Ground-state phase diagram of the 4-state Potts model on the checkerboard lattice

The infinite checkerboard lattice consists of the integer points (x, y) with x + y odd, with metric R² = x² + y². Only symmetries that also keep the grid of points with x and y both even count. Each site has one of 4 colours s, and H = Σ J δ(sᵢ, sⱼ), counting each pair once, with couplings labelled by symmetry class.

class | R² | example | pairs per site
1 | 2 | (1,0) to (0,1) | 2
2 | 4 | (−1,0) to (1,0) | 1
4 | 10 | (3,0) to (0,1) | 4

Bound the ground-state energy per site, E₀, for all real J₁, J₂ and J₄.

With spatial averages P = ⟨δ(sᵢ, sⱼ)⟩, the energy per site is E = 2J₁P₁ + J₂P₂ + 4J₄P₄. An inequality that holds in every state of a small cluster can be averaged over all the cluster's symmetry images. That makes it a linear constraint on these moments in any configuration, periodic or not. Below, a, b, c, … are the values on a cluster's sites, in order, and brackets give the classes of their pairs.

On the right triangle a (−1,0), b (1,0), c (0,1) [ac, bc in class 1; ab in 2], weights 1, 1, −1 give ⟨Σ N²⟩ = 3 − 4P₁ + 2P₂ ≥ 1, or L₁ = 1 − 2P₁ + P₂ ≥ 0. Here N is the total weight of the sites of one colour, and 4 integers with a given sum have the least Σ N² when as equal as possible.
On the triangle a (1,0), b (3,0), c (0,1) [ac in 1; ab in 2; bc in 4], weights −1, 1, 1 give ⟨Σ N²⟩ = 3 − 2P₁ − 2P₂ + 2P₄ ≥ 1, or L₂ = 1 − P₁ − P₂ + P₄ ≥ 0.
On (0,−1), (3,0), (0,1) [ac in 2; ab, bc in 4], weights 1, −1, 1 give ⟨Σ N²⟩ = 3 + 2P₂ − 4P₄ ≥ 1, or L₃ = 1 + P₂ − 2P₄ ≥ 0.
On the sites of L₂, weights 1, −1, 1 give ⟨Σ N²⟩ = 3 + 2P₁ − 2P₂ − 2P₄ ≥ 1, or L₄ = 1 + P₁ − P₂ − P₄ ≥ 0.
On a (0,−1), b (1,0), c (3,0), d (0,1) [ab, bd in 1; ad, bc in 2; ac, cd in 4], weights 1, −1, 1, 1 give ⟨Σ N²⟩ = 4 − 4P₁ + 4P₄ ≥ 1+1, or L₅ = 1 − 2P₁ + 2P₄ ≥ 0.
On the sites of L₅, weights 1, 1, −1, 1 give ⟨Σ N²⟩ = 4 + 4P₁ − 4P₄ ≥ 1+1, or L₆ = 1 + 2P₁ − 2P₄ ≥ 0.

These, with the obvious P₁ ≥ 0, P₂ ≥ 0 and P₄ ≥ 0, enclose a polytope with 10 vertices. As E is linear, its least value at a vertex bounds E₀ from below.

vertex | k with Lₖ = 0 | P₁ | P₂ | P₄ | E
I | 1, 2, 3, 4 | 1 | 1 | 1 | 2J₁ + J₂ + 4J₄
II | 2, 4 | 0 | 1 | 0 | J₂
III | 1, 3 | 1/2 | 0 | 1/2 | J₁ + 2J₄
IV | – | 0 | 0 | 0 | 0
V | 1, 5 | 1/2 | 0 | 0 | J₁
VI | 4, 6 | 0 | 1/2 | 1/2 | (J₂ + 4J₄)/2
VII | 1, 2, 5 | 3/4 | 1/2 | 1/4 | (3J₁ + J₂ + 2J₄)/2
VIII | 3, 4, 6 | 1/4 | 1/2 | 3/4 | (J₁ + J₂ + 6J₄)/2
IX | 3, 6 | 0 | 0 | 1/2 | 2J₄
X | 2, 5 | 1/2 | 1/2 | 0 | (2J₁ + J₂)/2

Periodic structures realize these:
I: colour 1 everywhere.
II: colour 1 where x ≡ 1 mod 2; otherwise colour 2 (2-site cell).
III: colour 1 where x − y ≡ 1 mod 4; otherwise colour 2 (4-site √2×√2 cell).
IV: colour 1 at (1,0); colour 2 at (0,1); colour 3 at (1,2); otherwise colour 4, with periods (2,2), (2,−2) (4-site √2×√2 cell).
V: colour 1 where x − y ≡ 0 mod 3; colour 2 for 1; otherwise colour 3 (6-site cell).
VI: colour 1 where y ≡ 0 mod 3; colour 2 for 2; otherwise colour 3 (6-site cell).
VII: colour 1 where x − y ≡ 1, 3 mod 8; otherwise colour 2 (8-site cell).
VIII: colour 1 where 3x + y ≡ 1, 3 mod 8; otherwise colour 2 (8-site cell).
IX: colour 1 where 3x + y ≡ 1 mod 8; colour 2 for 5; colour 3 for 7; otherwise colour 4 (8-site cell).
X: colour 1 at (0,−1), (−1,0), (1,0), (0,1); colour 2 at (2,1), (1,2), (3,2), (2,3); colour 3 at (3,0), (0,3), (1,4), (0,5); otherwise colour 4, with periods (4,4), (4,−4) (16-site 2√2×2√2 cell).

As all 10 are realized, the bound is always exact. A realized vertex is a ground state wherever no adjacent vertex (in brackets) is lower, for example:
IV: J₂ ≥ 0 (II), J₁ ≥ 0 (V), J₄ ≥ 0 (IX).
V: J₄ ≥ 0 (III), J₁ ≤ 0 (IV), J₁ + J₂ + 2J₄ ≥ 0 (VII), J₂ ≥ 0 (X).
VI: J₂ ≥ 4J₄ (II), J₁ + 2J₄ ≥ 0 (VIII), J₂ ≤ 0 (IX).
VII: J₁ + J₂ + 6J₄ ≥ 0 (I), J₁ + J₂ + 2J₄ ≤ 0 (V), J₁ + 2J₄ ≤ 0 (X).
VIII: 3J₁ + J₂ + 2J₄ ≥ 0 (I), J₁ + 2J₄ ≤ 0 (VI), J₁ + J₂ + 2J₄ ≤ 0 (IX).
IX: J₁ ≥ 0 (III), J₄ ≤ 0 (IV), J₂ ≥ 0 (VI), J₁ + J₂ + 2J₄ ≥ 0 (VIII).
X: J₂ ≥ 2J₁ (II), J₂ ≤ 0 (V), J₁ + 2J₄ ≥ 0 (VII).

The last table starts from the box in which each moment has its own range, and admits the Lₖ by cluster size. It counts the region's vertices and those that a structure realizes. The searches whose results were kept took under 0.01 s, with candidate clusters and inequalities already listed.

inequalities | vertices | realized | relative volume
none | 8 | 3 | 2.82
up to 3 sites | 8 | 6 | 1.02
up to 4 sites | 10 | 10 | 1.00